Carrying a lower bound's operators from one geometry to the next: 6 electrons in 6 orbitals of FeCl⁺ at 1.83 Å

FeCl⁺, with its nuclei 1.83 Å apart along z. We keep 6 electrons in 6 localized RHF/def2-SVP orbitals, and freeze the other 36. Filled in the mean field: 1 = σ(Fe–Cl), 2 = py(Cl), 3 = px(Cl). Empty: 4 = σ*(Fe–Cl), 5 = sd(Fe), 6 = dyz(Fe).

Let a_p and b_p remove an up and a down electron from orbital p, and E_pq = a_p†a_q + b_p†b_q. Then H = Σ h_pq E_pq + ½ Σ (pq|rs) (E_pq E_rs − δ_qr E_ps) is defined by these rounded integrals, with h_pq = h_qp and (pq|rs) = (qp|rs) = (rs|pq). Any others are set to zero. That can drop small repulsion integrals, apart from their mean field, which we add to h. With that and the rounding, this H is only a model of the active space. Energies are in millihartree.
h11 = −3427, h22 = −2941, h33 = −2941, h44 = −1784, h55 = −1937, h66 = −2116, h14 = 329, h15 = 71, h26 = 152, h45 = 161
(11|11) = 614, (11|22) = 481, (11|33) = 473, (11|44) = 321, (11|55) = 352, (11|66) = 404, (22|22) = 487, (22|33) = 445, (22|44) = 275, (22|55) = 289, (22|66) = 341, (33|33) = 513, (33|44) = 260, (33|55) = 263, (33|66) = 297, (44|44) = 334, (44|55) = 415, (44|66) = 444, (55|55) = 632, (55|66) = 648, (66|66) = 807
(12|12) = 67, (13|13) = 57, (14|14) = 40, (15|15) = 9, (16|16) = 7, (23|23) = 26, (24|24) = 7, (25|25) = 2, (26|26) = 54, (34|34) = 7, (35|35) = 3, (36|36) = 3, (45|45) = 84, (46|46) = 15, (56|56) = 27
(11|14) = −80, (11|15) = −23, (11|26) = −11, (11|45) = −53, (22|14) = −63, (22|15) = −13, (22|26) = −45, (22|45) = −35, (33|14) = −72, (33|15) = −8, (33|26) = −47, (33|45) = −24, (44|14) = 14, (44|15) = −25, (44|26) = 48, (44|45) = −84, (55|14) = 44, (55|15) = −45, (55|26) = 102, (55|45) = −172, (66|14) = 41, (66|15) = −56, (66|26) = 129, (66|45) = −186
(12|16) = −3, (12|24) = −8, (12|46) = 8, (12|56) = −4, (13|34) = −12, (13|35) = 6, (14|26) = 31, (14|45) = −17, (15|26) = −11, (15|45) = 24, (16|24) = 5, (16|46) = 5, (16|56) = −7, (23|36) = −8, (24|56) = −4, (25|46) = −4, (25|56) = 6, (26|45) = −41, (46|56) = −14

E₀ is the lowest energy of this finite-basis H for 6 electrons with total spin 0. ⟨H⟩ is linear in the moments γ_pq = ⟨E_pq⟩ and Γ(pq|rs) = ⟨E_pq E_rs⟩ − δ_qr γ_ps, the spin-free one- and two-electron reduced density matrices (RDMs). As H is real, we can take the state to be real, with γ_pq = γ_qp and Γ(pq|rs) = Γ(rs|pq) = Γ(qp|sr). Minimizing ⟨H⟩ over all values of the moments that meet a chosen set of necessary conditions is a semidefinite program, and gives a lower bound (the variational 2-RDM method, or bootstrap).

Our operators are the excitations E_pq, the triplet excitations M_pq = √6 b_p†a_q, the singlet pairs S_pq = b_q a_p + b_p a_q, the triplet pairs T_pq = √6 a_q a_p, the hole pairs S† and T†, and c_p = √2 a_p and c†. The square roots only clear fractions. Averaging a state over all directions of its spin leaves γ and Γ unchanged, so we always do so, for trial states too. Then γ and Γ determine the averages of our operators' products. Normal ordering gives
⟨E_pq†E_rs⟩ = δ_pr γ_qs + Γ(qp|rs)
⟨M_pq†M_rs⟩ = 3δ_pr γ_qs − Γ(qp|rs) − 2Γ(qs|rp)
⟨S_pq†S_rs⟩ = Γ(pr|qs) + Γ(ps|qr)
⟨T_pq†T_rs⟩ = Γ(pr|qs) − Γ(ps|qr)
For holes, add 2δ_pq w_rs + 2δ_rs w_pq − δ_ps w_rq − δ_rq w_ps to each Γ(pq|rs), where w = δ − γ.

The N-representability conditions that we impose are:
- Sum rules, two for the number of electrons and one for the total spin: Σ γ_pp = 6, Σ_r Γ(pq|rr) = 5γ_pq and Σ_r Γ(pr|rq) = −γ_pq.
- Box bounds: 0 ≤ γ_pp ≤ 2, 0 ≤ Γ(pp|qq) ≤ 4, and any other γ is within ±1 and Γ within ±2.
- ⟨A†A⟩ ≥ 0 for each single operator A above.
- The square O†O has ⟨O†O⟩ ≥ 0 for every real combination O of the operators in a chosen basis, so that their moment matrix ⟨A†B⟩ is positive semidefinite. It has a block for each type of operator, and the constant 1 counts as type E. Complete blocks give the P (S, T), Q (S†, T†) and G (E, M) conditions.

This H is small enough to diagonalize, so we do that first. To make a trial state, we take the main kets of the exact lowest state, and optimize and round their amplitudes. This trial state, which we don't normalize, gives an upper bound. In its kets, pq creates the singlet pair a_p†b_q† + a_q†b_p†, and pp creates a_p†b_p†.
ψ = 1000|11 22 33⟩ − 53|11 33 66⟩ + 31|11 26 33⟩ − 25|22 33 44⟩ − 24|14 26 33⟩ + 8|14 33 66⟩ + 8|15 26 33⟩ + 7|14 22 33⟩ − 6|11 22 44⟩ − 6|11 33 44⟩ − 6|15 22 33⟩ + 4|12 33 46⟩ − 4|22 33 55⟩ + 4|26 33 44⟩ − 3|15 33 66⟩ − 2|11 22 55⟩ − 2|22 33 66⟩ + |12 33 56⟩ − |26 33 45⟩
Its energy is U ≈ −11715.167, and its correlation energy, counted from its first ket, is 7.2. The orbitals hold 2.00, 1.99, 2.00, 0.00, 0.00 and 0.01 electrons. By the gap we mean U minus the lower bound, and by a gain or loss a rise or fall of the lower bound. We also solve with complete blocks beforehand, and use that bound and E₀ to judge our progress and decide when to stop.

We start from the 111 operators that come nearest to annihilating ψ, and add 3 by a quick search that, after each solve, takes the candidate with the highest estimated gain per operator. That gives this basis:
Block E: all but the constant, E11, E22, E33, E41, E43, E51, E52, E53, E61 and E63
Block M: all but M41, M42, M43, M51, M52, M53, M61, M62 and M63
Block S: all but S12, S13, S22, S23 and S33
Block S†: all but S44†, S45†, S46†, S55†, S56† and S66†
Block T: all but T12, T13 and T23
Block T†: all but T45†, T46† and T56†
Block c: c4, c5, c6
Block c†: c1†, c2†, c3†
The bound is then −11757.4.

At each step we look for single operators or small groups that would rule out the current minimizer, and shortlist them, mainly by cheap estimates that use ψ. We try each candidate by solving again, and keep the one that raises the bound most per operator. Those that we show or work through are picked afterwards: the winner, and a sample that favours large gains and violations. Choices are made before rounding, and ties or very near ties are broken arbitrarily. Gains, losses and computed bounds follow from the rounded gaps, so a very small gain or loss shows as zero. Moments, matrix entries, weights and other diagnostics are each rounded from unrounded values, so they can disagree in the last digits, or show as zero when small. Numbers are computed in floating point unless they are called proved. Proved bounds are rounded outwards, and the windows between them come from the printed numbers, as do percentages. By the minimizer we mean the optimal moments, taken near their analytic centre if they aren't unique.

In tables, O combines the new operators, and perhaps some already in the basis, so that its square has a negative average at the minimizer.

Steps 1 to 3, showing only what we keep:
step | gap | add | O | ⟨O†O⟩ | in ψ | gain
1 | 42.2 | S33 | S33 + S55 + S66 | −12 | 4.0 | 25.9
2 | 16.33 | S22 | S55 + 0.6 S22 | −3.4 | 1.4 | 10.63
3 | 5.70 | E41 | E26 + 0.1 E41 + 0.06 E62 | −0.016 | 0.010 | 1.86

The dual solution is a certificate: it writes ⟨H⟩ as the bound plus nonnegative terms, such as weighted squares. A term's slack is its value in ψ, so the slacks add up to the gap and show where the bound, or ψ, falls short. In a tight certificate, an operator's square can therefore have a large weight only if the operator nearly annihilates ψ. A certificate's split into squares isn't unique, so squares that we quote in different places can come from different splits. If a square averages to −v at the minimizer, forcing it up to zero should raise the bound by about kv²/2, where k is its stiffness. A new operator often gains more than that, since it allows other squares too. One extra solve gives the stiffness of every square: 1/k = gᵀ(∇²Φ)⁻¹g, where g is the gradient of that average with respect to the independent moments, and Φ = −μ Σ log det is the interior-point solver's barrier, summed over the blocks and scalar inequalities, at the central path's point with μ = gap/200.

Step 4. The gap is 3.84. We try 25 candidates, and show 7.
Slack in each block or other part of the certificate, leaving out any that rounds to zero: E 2.51, M 0.21, S 0.71, S† 0.23, T 0.17, T† 0.01.
(a) The minimizer has Γ(26|33) = 0.22 (0.11 in ψ; coefficient −94 in ⟨H⟩, counting every term with this moment) and Γ(14|26) = −0.16 (−0.10 in ψ; coefficient 62 in ⟨H⟩). For A = E26, B = E41, C = E62 and D = E33,
⟨A†A⟩ = γ66 + Γ(26|62) = 0.0218
⟨A†B⟩ = Γ(14|26) = −0.159, ⟨B†B⟩ = γ11 + Γ(14|41) = 2.00
⟨A†C⟩ = Γ(26|26) = −0.131, ⟨B†C⟩ = Γ(14|62) = 0.02, ⟨C†C⟩ = γ22 + Γ(26|62) = 1.99
⟨A†D⟩ = Γ(26|33) = 0.215, ⟨B†D⟩ = Γ(14|33) = 0.17, ⟨C†D⟩ = Γ(26|33) = 0.22, ⟨D†D⟩ = γ33 + Γ(33|33) = 4.00
So O = A + 0.1B + 0.1C − 0.06D has ⟨O†O⟩ = −0.012, against 0.014 in ψ.
Adding E33 would give the enlarged matrix the lowest eigenvalue −0.025, whose eigenvector's square has stiffness 1700, which suggests a gain of 0.53. It gains 1.40.
(b) The minimizer has Γ(14|26) = −0.159 (−0.10 in ψ; coefficient 62 in ⟨H⟩), Γ(16|24) = −0.002 (0.04 in ψ; coefficient 10 in ⟨H⟩), Γ(11|22) = 3.95, Γ(12|21) = −1.98, Γ(44|66) = 0.004 and Γ(46|64) = −0.002. For O = S46 + 0.1 S12,
⟨O†O⟩ = [Γ(44|66) + Γ(46|64)] + 0.01[Γ(11|22) + Γ(12|21)] + 0.2[Γ(14|26) + Γ(16|24)] = 0.0020 + 0.0197 − 0.0322 = −0.0105, against 0.0095 in ψ.
Adding S12 would give eigenvalue −0.017 and stiffness 0.83, so we expect less than 0.01. It gains 0.76.
Gains from other candidates: the constant → 1.40; E11 → 1.40; E51 → 0.22; M42 → 0.69; S56† → 0.00.
We keep E33, which counts the electrons in px(Cl).

Step 5. The gap is 2.435. We try 25 candidates, and show 7.
Slack by part: E 1.50, M 0.07, S 0.48, S† 0.21, T 0.15, T† 0.03.
Terms with most slack, taking at most one from each block: the square of E16 + 0.24 E64 − 0.23 E46 + 0.22 E65 + … with weight 151 has 0.6; the square of S46 − 0.57 S56 + 0.24 S16 − 0.12 S25 + … with weight 217 has 0.33.
(a) The minimizer has Γ(16|24) = −0.05 (0.04 in ψ; coefficient 10 in ⟨H⟩), Γ(14|26) = −0.130 (−0.102 in ψ; coefficient 62 in ⟨H⟩), Γ(11|22) = 3.97, Γ(12|21) = −1.98, Γ(44|66) = 0.002 and Γ(46|64) = −0.002. For O = S46 + 0.1 S12,
⟨O†O⟩ = [Γ(44|66) + Γ(46|64)] + 0.01[Γ(11|22) + Γ(12|21)] + 0.2[Γ(14|26) + Γ(16|24)] = 0.0000 + 0.0199 − 0.0360 = −0.0161, against 0.0095 in ψ.
Adding S12 would give eigenvalue −0.021 and stiffness 0.72, so we expect less than 0.001. It gains 1.208.
(b) The minimizer has Γ(16|24) = −0.05 (0.04 in ψ; coefficient 10 in ⟨H⟩) and Γ(14|26) = −0.130 (−0.102 in ψ; coefficient 62 in ⟨H⟩). For A = S12† and B = S46†,
⟨A†A⟩ = 2 − γ11 − γ22 + Γ(11|22) + Γ(12|21) = 0.001
⟨A†B⟩ = Γ(14|26) + Γ(16|24) = −0.18, ⟨B†B⟩ = 2 − γ44 − γ66 + Γ(44|66) + Γ(46|64) = 1.98
So O = A + 0.1B has ⟨O†O⟩ = −0.015, against 0.010 in ψ.
Adding S46† would give eigenvalue −0.016 and stiffness 3400, so we expect 0.44. It gains 0.556.
(c) The minimizer has Γ(16|24) = −0.05 (0.04 in ψ; coefficient 10 in ⟨H⟩) and Γ(14|26) = −0.130 (−0.102 in ψ; coefficient 62 in ⟨H⟩). For A = M16 and B = M42,
⟨A†A⟩ = 3γ66 − 2Γ(11|66) − Γ(16|61) = 0.002
⟨A†B⟩ = −2Γ(14|26) − Γ(16|24) = 0.32, ⟨B†B⟩ = 3γ22 − 2Γ(22|44) − Γ(24|42) = 5.95
So O = A − 0.05B has ⟨O†O⟩ = −0.015, against 0.0039 in ψ.
Adding M42 would give eigenvalue −0.015 and stiffness 3700, so we expect 0.42. It gains 0.494.
Gains from other candidates: E51 → 0.384; M41 and M62 → 0.799; M61 → 0.342; S66† → 0.072.
We keep S12, which takes a singlet pair from σ(Fe–Cl) and py(Cl). To see why S46 and S12 go together, note that S46|14 26 33⟩ = S12|11 22 33⟩ and S46|12 33 46⟩ = −2 S12|11 22 33⟩. In ψ, |14 26 33⟩, |12 33 46⟩ and |11 22 33⟩ have amplitudes −24, 4 and 1000, so they cancel in S46 + 0.032 S12. Its square averages to 0.00020 in ψ, against 0.0022 for S46 alone. The new certificate has S12 in the square of S46 + 0.16 S24 + 0.09 S16 + 0.03 S12 + …, with weight 224, and its cross terms with S12 supply 14 of the coefficient 62 of Γ(14|26) in ⟨H⟩.

Steps 6 and 7, showing only what we keep:
step | gap | add | O | ⟨O†O⟩ | in ψ | gain
6 | 1.227 | T12 | T56 − 0.03 T12 | −0.0049 | 0.0030 | 0.693
7 | 0.534 | S44† | S11† + 0.03 S44† | −0.0027 | 0.00040 | 0.192

With 7 operators added, the gap is 0.342. We stop here, and accept this gap against the 0.057 that complete blocks would leave. We try removing each operator in turn, and drop 47 that add little. We keep these, with a gap of 0.365:
Block E: all but the constant, E11, E13, E22, E23, E32, E35, E36, E43, E51, E52, E53, E54, E61 and E63
Block M: M11, M14, M15, M22, M26, M44, M45, M54, M55, M66
Block S: all but S13, S23, S34, S35 and S36
Block S†: all but S23†, S35†, S36†, S45†, S46†, S55†, S56† and S66†
Block T: T12, T14, T15, T16, T24, T25, T46, T56
Block T†: T14†, T15†, T23†, T26†, T36†

The sum-of-squares certificate for the conditions that we chose, rounded to rational numbers and verified in exact arithmetic, proves E₀ ≥ −11715.533. These are some of its main squares:
weight | operator | slack
276 | E14 + 0.2 E66 + 0.17 E55 + 0.15 E26 + … | 0.010
225 | S46 + 0.15 S16 + 0.08 S24 + 0.04 S25 + … | 0.006
210 | S66 + 0.36 S26 + 0.04 S15 + 0.04 S22 + … | 0.041
121 | E26 + 0.42 E55 − 0.27 E45 + 0.26 E44 + … | 0.049
Since E14 takes an electron from the nearly empty σ*(Fe–Cl), it nearly annihilates ψ, and its square averages to only 0.0071 there.
Since S46 takes an electron from the nearly empty σ*(Fe–Cl), it nearly annihilates ψ, and its square averages to only 0.0022 there.
Note that S66|11 33 66⟩ = S22|11 22 33⟩. These kets have amplitudes −53 and 1000 in ψ, so they cancel in S66 + 0.053 S22. Its square averages to 0.00067 in ψ, against 0.012 for S66 alone.

With the trial state, we have proved −11715.533 ≤ E₀ ≤ −11715.167, a window of 0.366, or 5.1% of ψ's correlation energy. Our earlier diagonalization gave E₀ ≈ −11715.185, so the lower bound is off by 0.348 and the upper by 0.018.

The next geometry: 6 electrons in 6 orbitals of FeCl⁺ at 2.45 Å. The orbitals are now 1 = σ(Fe–Cl), 2 = py(Cl), 3 = px(Cl), 4 = σ*(Fe–Cl), 5 = d(Fe), 6 = dyz(Fe). We number each geometry's orbitals to match the last as well as we can, by their names, integrals and mean-field density, and carry each operator over by those numbers. H now has these integrals:
h11 = −2830, h22 = −2795, h33 = −2805, h44 = −1688, h55 = −1579, h66 = −1628, h14 = 429, h15 = 24, h26 = 109, h45 = 26
(11|11) = 490, (11|22) = 421, (11|33) = 421, (11|44) = 283, (11|55) = 293, (11|66) = 308, (22|22) = 509, (22|33) = 457, (22|44) = 244, (22|55) = 214, (22|66) = 227, (33|33) = 518, (33|44) = 242, (33|55) = 209, (33|66) = 218, (44|44) = 272, (44|55) = 354, (44|66) = 360, (55|55) = 801, (55|66) = 759, (66|66) = 867
(12|12) = 34, (13|13) = 33, (14|14) = 56, (15|15) = 5, (16|16) = 4, (23|23) = 28, (24|24) = 7, (26|26) = 11, (34|34) = 7, (45|45) = 34, (46|46) = 9, (56|56) = 35
(11|14) = −79, (11|15) = −9, (11|26) = −10, (11|45) = −18, (22|14) = −92, (22|15) = −4, (22|26) = −35, (22|45) = −8, (33|14) = −94, (33|15) = −3, (33|26) = −29, (33|45) = −6, (44|14) = 4, (44|15) = −10, (44|26) = 12, (44|45) = −29, (55|14) = 62, (55|15) = −38, (55|26) = 55, (55|45) = −124, (66|14) = 61, (66|15) = −39, (66|26) = 64, (66|45) = −119
(12|24) = −10, (12|46) = 4, (12|56) = −2, (13|34) = −11, (14|26) = 18, (14|45) = −10, (15|26) = −3, (15|45) = 12, (16|24) = 2, (16|46) = 5, (16|56) = −5, (23|36) = −3, (25|56) = 3, (26|45) = −11, (46|56) = −10

As before, we first diagonalize H, solve with complete blocks, and make a trial state:
ψ = 1000|11 22 33⟩ − 77|22 33 44⟩ + 38|11 26 33⟩ − 29|14 26 33⟩ + 21|14 22 33⟩ − 13|11 33 66⟩ + 10|26 33 44⟩ − 8|11 22 44⟩ − 8|11 33 44⟩ − 6|15 22 33⟩ + 4|14 33 66⟩ + 3|12 33 46⟩ − 3|22 33 55⟩ − 3|22 33 66⟩ − 2|22 33 45⟩ + |15 26 33⟩
Its energy is U ≈ −10343.785, and its correlation energy, counted from its first ket, is 6.8. The orbitals hold 1.98, 1.99, 2.00, 0.02, 0.00 and 0.01 electrons.

With the same 74 operators, the bound is −10343.847 and the gap is 0.062. This is what removing some of them would lose, for the last H and for this one:
operator | loss before | loss now
E45 | 0.023 | 0.019
M66 | 0.077 | 0.007
S14 | 0.090 | 0.178
S15 | 0.026 | 0.014
S25 | 0.110 | 0.010
S33 | 12.13 | 0.062
S55 | 29.53 | 18.16
S34† | 0.027 | 0.066
T15 | 0.059 | 0.023
T24 | 0.137 | 0.041

We add nothing here, and accept this gap against the 0.018 that complete blocks would leave. We try removing each operator in turn, and drop E56, M14, M54, S15†, S25†, T14†, T15† and T26†, which add little. The gap is then 0.064.

The sum-of-squares certificate for the conditions that we chose, rounded to rational numbers and verified in exact arithmetic, proves E₀ ≥ −10343.850. These are some of its main squares:
weight | operator | slack
147 | E14 + 0.49 E66 + 0.42 E55 + 0.18 E26 + … | 0.012
83 | S44 + 0.35 S14 + 0.07 S11 + … | 0.008
49 | E26 + 0.24 E55 + 0.19 E44 − 0.14 E45 + … | 0.001
21 | S11† − 0.34 S14† + 0.07 S44† + … | 0.004
Note that S44|22 33 44⟩ = S11|11 22 33⟩. These kets have amplitudes −77 and 1000 in ψ, so they cancel in S44 + 0.077 S11. Its square averages to 0.0018 in ψ, against 0.025 for S44 alone.

With the trial state, we have proved −10343.850 ≤ E₀ ≤ −10343.785, a window of 0.065, or 1.0% of ψ's correlation energy. Our earlier diagonalization gave E₀ ≈ −10343.793, so the lower bound is off by 0.057 and the upper by 0.008.

The next geometry: 6 electrons in 6 orbitals of FeCl⁺ at 5.10 Å. H now has these integrals:
h11 = −1834, h22 = −2612, h33 = −2612, h44 = −1821, h55 = −993, h66 = −996, h14 = 770, h45 = −1
(11|11) = 257, (11|22) = 289, (11|33) = 289, (11|44) = 255, (11|55) = 236, (11|66) = 236, (22|22) = 538, (22|33) = 478, (22|44) = 289, (22|55) = 103, (22|66) = 103, (33|33) = 538, (33|44) = 289, (33|55) = 103, (33|66) = 103, (44|44) = 255, (44|55) = 232, (44|66) = 232, (55|55) = 881, (55|66) = 803, (66|66) = 881
(12|12) = 15, (13|13) = 15, (14|14) = 148, (15|15) = 4, (16|16) = 4, (23|23) = 30, (24|24) = 15, (34|34) = 15, (45|45) = 4, (46|46) = 4, (56|56) = 39
(11|14) = −61, (22|14) = −185, (33|14) = −185, (44|14) = −62, (55|14) = 128, (66|14) = 128, (66|15) = −3, (66|45) = −4
(12|24) = −15, (13|34) = −15, (15|45) = 4, (16|46) = 4, (16|56) = −2, (46|56) = −2

As before, we first diagonalize H, solve with complete blocks, and make a trial state:
ψ = 10|11 22 34⟩ + 10|13 22 44⟩
Its energy is U ≈ −8817.500. The orbitals hold 1.50, 2.00, 1.00, 1.50, 0.00 and 0.00 electrons.

With the same 66 operators, the bound is −8942.7 and the gap is 125.2. This is what removing some of them would lose, for the last H and for this one:
operator | loss before | loss now
E24 | 0.012 | 11.3
E46 | 0.021 | 0.0
E66 | 0.291 | 278
M44 | 0.009 | 0.0
M66 | 0.008 | 0.0
S33† | 85.0 | 52.8
T56 | 1.503 | 0.0

Step 1. The gap is 125.2. We try 27 candidates, and show 9.
(a) The minimizer has Γ(14|22) = 0.66 (−1.00 in ψ; coefficient −370 in ⟨H⟩) and Γ(12|24) = −0.44 (0.50 in ψ; coefficient −30 in ⟨H⟩). For A = T12† and B = T24†,
⟨A†A⟩ = 6 − 3γ11 − 3γ22 + Γ(11|22) − Γ(12|21) = 0
⟨A†B⟩ = 3γ14 + Γ(12|24) − Γ(14|22) = −1.77, ⟨B†B⟩ = 6 − 3γ22 − 3γ44 + Γ(22|44) − Γ(24|42) = 0.00
So O = A + B has ⟨O†O⟩ = −3.5, against 0 in ψ.
Adding T12† and T24† would give eigenvalue −1.8 and stiffness 120, so we expect 194, except that a gain can't exceed the gap. They gain 52.8, though neither helps alone.
(b) The minimizer has Γ(15|54) = 0.65 (0.00 in ψ; coefficient 8 in ⟨H⟩), Γ(14|55) = −0.36 (0.00 in ψ; coefficient 256 in ⟨H⟩), Γ(11|55) = 0.06, Γ(15|51) = 0.05, Γ(44|55) = 0.49 and Γ(45|54) = 0.31. For O = T15 + 0.9 T45,
⟨O†O⟩ = [Γ(11|55) − Γ(15|51)] + 0.81[Γ(44|55) − Γ(45|54)] + 1.8[Γ(14|55) − Γ(15|54)] = 0.01 + 0.15 − 1.82 = −1.66, against 0 in ψ.
Adding T45 would give eigenvalue −1.0 and stiffness 73, so we expect 37. It gains 68.8.
(c) The minimizer has Γ(15|54) = 0.65 (0.00 in ψ; coefficient 8 in ⟨H⟩) and γ11 = 1.22 (1.50 in ψ). For A = M41, B = M14, C = M11 and D = M55,
⟨A†A⟩ = 3γ11 − 2Γ(11|44) − Γ(14|41) = 1.19
⟨A†B⟩ = −3Γ(14|14) = −0.41, ⟨B†B⟩ = 3γ44 − 2Γ(11|44) − Γ(14|41) = 1.00
⟨A†C⟩ = −3Γ(11|14) = 1.39, ⟨B†C⟩ = 3γ14 − 3Γ(11|14) = 0.72, ⟨C†C⟩ = 3γ11 − 3Γ(11|11) = 1.48
⟨A†D⟩ = −Γ(14|55) − 2Γ(15|54) = −0.95, ⟨B†D⟩ = −Γ(14|55) − 2Γ(15|54) = −0.95, ⟨C†D⟩ = −Γ(11|55) − 2Γ(15|51) = −0.16, ⟨D†D⟩ = 3γ55 − 3Γ(55|55) = 1.46
So O = A + 0.9B − 0.8C + 0.7D has ⟨O†O⟩ = −2.7, against 1.3 in ψ.
Adding M14 and M41 would give eigenvalue −1.2 and stiffness 36, so we expect 26. They gain 30.7, and separately they gain 3.5 and 11.9.
Gains from other candidates: the constant → 17.3; E22 → 52.6; E35 → 0.2; E53 → 0.0; S25† → 0.1; S35† → 0.1.
We keep T45, which takes a triplet pair from σ*(Fe–Cl) and d(Fe). The new certificate has T45 in the square of T15 + 0.91 T45, with weight 54, and its cross terms with T45 supply 99 of the coefficient 256 of Γ(14|55) in ⟨H⟩.

Step 2. The gap is 56.4. We try 22 candidates, and show 8.
Terms with most slack: the square of E66 + 0.99 E55 + 0.83 E14 + 0.77 E41 + … with weight 121 has 56.
(a) The minimizer has Γ(14|22) = 0.39 (−1.00 in ψ; coefficient −370 in ⟨H⟩), γ11 = 1.37, γ14 = −0.20, γ44 = 1.33, Γ(11|22) = 1.71, Γ(12|21) = −0.34, Γ(12|24) = 0.09, Γ(22|44) = 1.63 and Γ(24|42) = −0.31. For O = M21 + M24,
⟨O†O⟩ = [3γ11 − 2Γ(11|22) − Γ(12|21)] + [3γ44 − 2Γ(22|44) − Γ(24|42)] + 2[3γ14 − Γ(12|24) − 2Γ(14|22)] = 1.03 + 1.04 − 2.94 = −0.87, against 0 in ψ.
Adding M21 and M24 would give eigenvalue −0.45 and stiffness 92, so we expect 9.3. They gain 5.7, though neither helps alone.
(b) The minimizer has Γ(14|22) = 0.39 (−1.00 in ψ; coefficient −370 in ⟨H⟩) and Γ(22|44) = 1.63 (3.00 in ψ). For A = T12† and B = T24†,
⟨A†A⟩ = 6 − 3γ11 − 3γ22 + Γ(11|22) − Γ(12|21) = 0
⟨A†B⟩ = 3γ14 + Γ(12|24) − Γ(14|22) = −0.92, ⟨B†B⟩ = 6 − 3γ22 − 3γ44 + Γ(22|44) − Γ(24|42) = 0.00
So O = A + B has ⟨O†O⟩ = −1.8, against 0 in ψ.
Adding T12† and T24† would give eigenvalue −0.92 and stiffness 25, so we expect 11. They gain 5.9, though neither helps alone.
(c) The minimizer has Γ(14|22) = 0.39 (−1.00 in ψ; coefficient −370 in ⟨H⟩) and Γ(22|66) = 0.83 (0.00 in ψ). For A = E41, B = E22, C = E66 and D = E44,
⟨A†A⟩ = γ11 + Γ(14|41) = 0.36
⟨A†B⟩ = Γ(14|22) = 0.39, ⟨B†B⟩ = γ22 + Γ(22|22) = 1.94
⟨A†C⟩ = Γ(14|66) = −0.28, ⟨B†C⟩ = Γ(22|66) = 0.83, ⟨C†C⟩ = γ66 + Γ(66|66) = 0.41
⟨A†D⟩ = γ14 + Γ(14|44) = −0.46, ⟨B†D⟩ = Γ(22|44) = 1.63, ⟨C†D⟩ = Γ(44|66) = 0.37, ⟨D†D⟩ = γ44 + Γ(44|44) = 2.03
So O = A − 0.9B + 0.8C + 0.6D has ⟨O†O⟩ = −1.4, against 2.0 in ψ.
Adding E22 would give eigenvalue −0.75 and stiffness 21, so we expect 5.9. It gains 12.9.
Gains from other candidates: the constant → 4.8; E35 → 0.0; S15† → 0.0; S45† → 0.0; T13† and T34† → 0.2.
We keep E22, which counts the electrons in py(Cl).

Step 3. The gap is 43.5. We try 10 candidates, and show 7.
add | lowest eigenvector of the enlarged matrix | eigenvalue −v | eigenvector's square in ψ | k | kv²/2 | gain
1 | 0.4 E66 + 0.4 E14 + 0.3 E41 + 0.7 + … | −0.092 | 0.087 | 3600 | 15 | 43.4
E11 | 0.6 E11 + 0.5 E66 + 0.4 E14 − 0.3 E22 + … | −0.43 | 0.10 | 170 | 16 | 43.4
M14 | 0.7 M15 − 0.6 M45 − 0.2 M14 + 0.1 M44 + … | −0.010 | 0.0068 | 64 | <0.1 | 0.0
M41 | 0.7 M11 − 0.6 M41 + 0.2 M15 + 0.1 M45 + … | −0.11 | 0.014 | 20 | 0.1 | 0.6
S15† | 0.5 S11† + 0.5 S14† + 0.5 S22† + 0.2 S15† + … | −0.013 | 0.012 | 100 | <0.1 | 0.0
S45† | 0.6 S22† + 0.6 S33† − 0.4 S11† − 0.2 S45† + … | −0.029 | 0.020 | 19 | <0.1 | 0.0
T12†, T24† | 0.8 T24† + 0.6 T12† | −0.010 | 0 | 41 | <0.1 | 0.0
We keep the constant.

With 3 operators added, the gap is 0.130. We stop here, and accept this gap against the 0.122 that complete blocks would leave. We try removing each operator in turn, and drop 36 that add little. We keep these, with a gap of 0.131:
Block E: 1, E14, E15, E22, E33, E41, E45, E55, E66
Block S: S11, S14, S15, S16, S44, S45, S46, S55, S66
Block S†: S11†, S12†, S13†, S14†, S22†, S24†, S33†, S34†, S44†
Block T: T14, T15, T16, T45, T46, T56

The sum-of-squares certificate for the conditions that we chose, rounded to rational numbers and verified in exact arithmetic, proves E₀ ≥ −8817.632. These are some of its main squares:
weight | operator | slack
220 | S66 + 0.04 S55 + … | 0
74 | E14 − 0.99 E22 − 0.99 E33 + 3.92 + … | 0.109
36 | S45 + 0.96 S15 − 0.03 S14 + … | 0.002
0.47 | S13† − 0.96 S34† | 0.001
The operator S13† − S34† puts an electron into the combination of orbitals φ1 − φ4 (where φ_p is orbital p), which already holds 2.00 electrons. So its square averages to 0 in ψ, against 1.0 for S13† alone.

With the trial state, we have proved −8817.632 ≤ E₀ ≤ −8817.500, a window of 0.132. Our earlier diagonalization gave E₀ ≈ −8817.622, so the lower bound is off by 0.010 and the upper by 0.122.

Here is a summary, with the gap that each H has if we give it the final basis, or complete blocks:
distance in Å | gap at first | added | dropped | kept | gap then | with the final basis | with complete blocks
1.83 | 42.2 | 7 | 47 | 74 | 0.365 | 2850 | 0.057
2.45 | 0.062 | 0 | 8 | 66 | 0.064 | 1302 | 0.018
5.1 | 125.2 | 3 | 36 | 33 | 0.131 | 0.131 | 0.122